Temple's bound for Li₄He₂H₃¹⁸⁺ as a piece of the square lattice

Nuclei 1–9, of charges 3, 1, 2, 3, 1, 1, 2, 3, 3, are fixed in the xy plane at (0,0), (1,0), (1,1), (1,2), (2,1), (3,0), (3,1), (3,2) and (4,0), in units of 0.5. An electron in ℝ³, at distances r₁, …, r₉ from them, has H = −½Δ − 3/r₁ − 1/r₂ − 2/r₃ − 3/r₄ − 1/r₅ − 1/r₆ − 2/r₇ − 3/r₈ − 3/r₉ in atomic units. We enclose its ground energy E from a trial function's mean ⟨H⟩ and variance σ².

Bounds are rounded outwards (lower ones down, upper ones up), and gaps come from the printed numbers. Each basis's ⟨H⟩ and Eckart's numerator are rounded up, and ρ and Eckart's denominator down.

The point group C₂v makes the sites within {1,9}, {2,6}, {3,7} and {4,8} equivalent. The distances, which the sums use unrounded, are
site | to 1,9 | to 2,6 | to 3,7 | to 4,8 | to 5 | others' charge/distance, summed | ⟨H⟩ in its 1s orbital
1 | 2 | 0.5, 1.5 | 0.707, 1.58 | 1.12, 1.80 | 1.12 | 13.5 | −17.6
2 | 0.5, 1.5 | 1 | 0.5, 1.12 | 1, 1.41 | 0.707 | 21.3 | −13.7
3 | 0.707, 1.58 | 0.5, 1.12 | 1 | 0.5, 1.12 | 0.5 | 21.7 | −20.1
4 | 1.12, 1.80 | 1, 1.41 | 0.5, 1.12 | 1 | 0.707 | 16.3 | −20.1
5 | 1.12 (×2) | 0.707 (×2) | 0.5 (×2) | 0.707 (×2) | – | 24.7 | −14.9

The ground state has no node, so the group leaves it unchanged, and all trial functions below are invariant too. If ρ is at most the next level of that symmetry, then ⟨(H−E)(H−ρ)⟩ ≥ 0, so E ≥ ⟨H⟩ − σ²/(ρ − ⟨H⟩) once ⟨H⟩ < ρ. Birman–Schwinger with N Sturmian shells on each of the 9 sites and a bounded tail certifies these floors under the first three such levels:
N | lowest | second | third | time
2 | −35.4 | −35.0 | −30.5 | 30 ms
4 | −24.9 | −21.8 | −19.6 | 40 ms
6 | −24.0 | −19.5 | −17.4 | 80 ms
8 | −23.8 | −19.2 | −17.0 | 0.3 s
11 | −23.73 | −19.03 | −16.82 | 3.1 s
So take ρ = −19.1.

As a first trial function u, add up
2e^(−10rᵢ²) for i = 1,9;
−2e^(−1.2rᵢ²) + 2e^(−10rᵢ²) for i = 2,6;
e^(−1.2rᵢ²) + 10e^(−10rᵢ²) for i = 3,7;
−e^(−1.2rᵢ²) + 8e^(−10rᵢ²) for i = 4,8;
7e^(−1.2r₅²) + 9e^(−10r₅²).
With T = −½Δ and V = T − H, normalized u has ⟨T⟩ = 5.04, ⟨V⟩ = 28.21, ‖Tu‖² = 73.9, 2⟨Tu,Vu⟩ = 360.6 and ⟨V²⟩ = 854.8. So ⟨H⟩ is in [−23.18, −23.17] and σ² = ‖Hu‖² − ⟨H⟩² ≈ 73.9 − 360.6 + 854.8 − 537.1, from unrounded integrals, is at most 31.1, which gives E ≥ −23.18 − 31.1/4.07 ≥ −30.9.

Now give each site Gaussians with exponents 0.25×2.5ʲ, j = 0–31 for s, 1–10 for p, 1–6 for d and 2–4 for f, and keep their combinations of that symmetry; the interval integrals take 39 s. Temple uses the Ritz vector, and Lehmann's bound is Temple's maximized over the basis, which grows in j or in angular momentum, whichever gives the smaller σ². The split is the percentage of σ² within 0.04 of a site, from 0.04 to 0.4, and beyond 0.4 (uncertified).
basis | size | ⟨H⟩ | σ² ≤ | split | Temple | Lehmann | its gap/(−E)
s, j≤3 | 20 | −23.33 | 22.8 | 39/52/9 | −28.8 | −27.6 | 18%
s, j≤6 | 35 | −23.62 | 12.3 | 76/21/3 | −26.4 | −25.6 | 8.4%
s, j≤10 | 55 | −23.627 | 3.75 | 53/38/9 | −24.46 | −24.29 | 2.8%
s, j≤15 | 80 | −23.627 | 2.00 | 12/71/17 | −24.07 | −23.97 | 1.4%
sp, j≤15 | 170 | −23.6953 | 0.344 | 65/27/8 | −23.771 | −23.762 | 0.28%
sp, j≤20 | 195 | −23.6953 | 0.150 | 19/62/19 | −23.728 | −23.724 | 0.12%
spd, j≤20 | 279 | −23.69726 | 0.0261 | 84/10/6 | −23.7030 | −23.7027 | 0.023%
spd, j≤25 | 304 | −23.69726 | 0.00694 | 38/40/22 | −23.6988 | −23.6985 | 0.0052%
spdf, j≤25 | 358 | −23.697302 | 0.00339 | 67/24/9 | −23.69804 | −23.69800 | 0.0029%
spdf, j≤31 | 388 | −23.697302 | 0.00134 | 16/62/22 | −23.69760 | −23.69756 | 0.0011%
In the last row Temple's bound is 0.00134/4.60 ≈ 0.00029 under ⟨H⟩, and beats the Sturmian floor −23.73.

Raising the top exponent from 2.3×10⁷ to 2.2×10⁹ divides σ² by 3.8 and lifts Temple's bound by 0.0042, while the unrounded ⟨H⟩ moves by less than 10⁻⁹. A missing cusp costs variance in proportion to (charge × ψ)² at the site. The best ψ has |ψ| = 0.38 at {1,9}, |ψ| = 0.49 at {2,6}, |ψ| = 1.5 at {3,7}, |ψ| = 1.4 at {4,8} and |ψ| = 1.4 at {5}, which, counting every site, predicts shares of 4%, 1%, 31%, 61% and 3% (rounded to total 100%); within 0.04 of the sites, the row spd, j≤20 has 4%, 1%, 32%, 59% and 4%.

Leaving out some of the 388 functions moves the two unrounded bounds as follows:
left out | ⟨H⟩ rises by | Lehmann falls by
j>10 | 3.2×10⁻⁵ | 0.37
exponents up to 0.625 | 6.7×10⁻⁶ | 4.8×10⁻⁵
p | 0.0013 | 0.036
d | 0.00052 | 0.0093
f | 3.4×10⁻⁵ | 0.00048
those on {1,9} | 0.0062 | 0.011
those on {2,6} | 0.0014 | 0.021
those on {3,7} | 0.049 | 0.96
those on {4,8} | 0.071 | 0.12
those on {5} | 0.0056 | 0.20

The second level's floor from N = 2, −35.0, is under E itself and can't serve as ρ. With ρ = −21.8 from N = 4, Temple's last gap would be 0.00071 in place of 0.00029. Ignoring symmetry, ρ couldn't exceed the first excited level, about −21.48 (uncertified), which would widen the gap at least 2.0-fold. Lehmann's method with two levels under ρ = −16.9 gives E ≥ −23.69748. Its floor for the second level of this symmetry, with the second Ritz value, puts that level in [−18.96355, −18.96294], which is [4.73375, 4.73454] above E. By Eckart's inequality, at most (⟨H⟩ − E)/(ρ − E) ≤ 0.00018/4.59 ≤ 4.0×10⁻⁵ of the last Ritz vector's squared norm lies outside the true state. Altogether −23.69748 ≤ E ≤ −23.697302.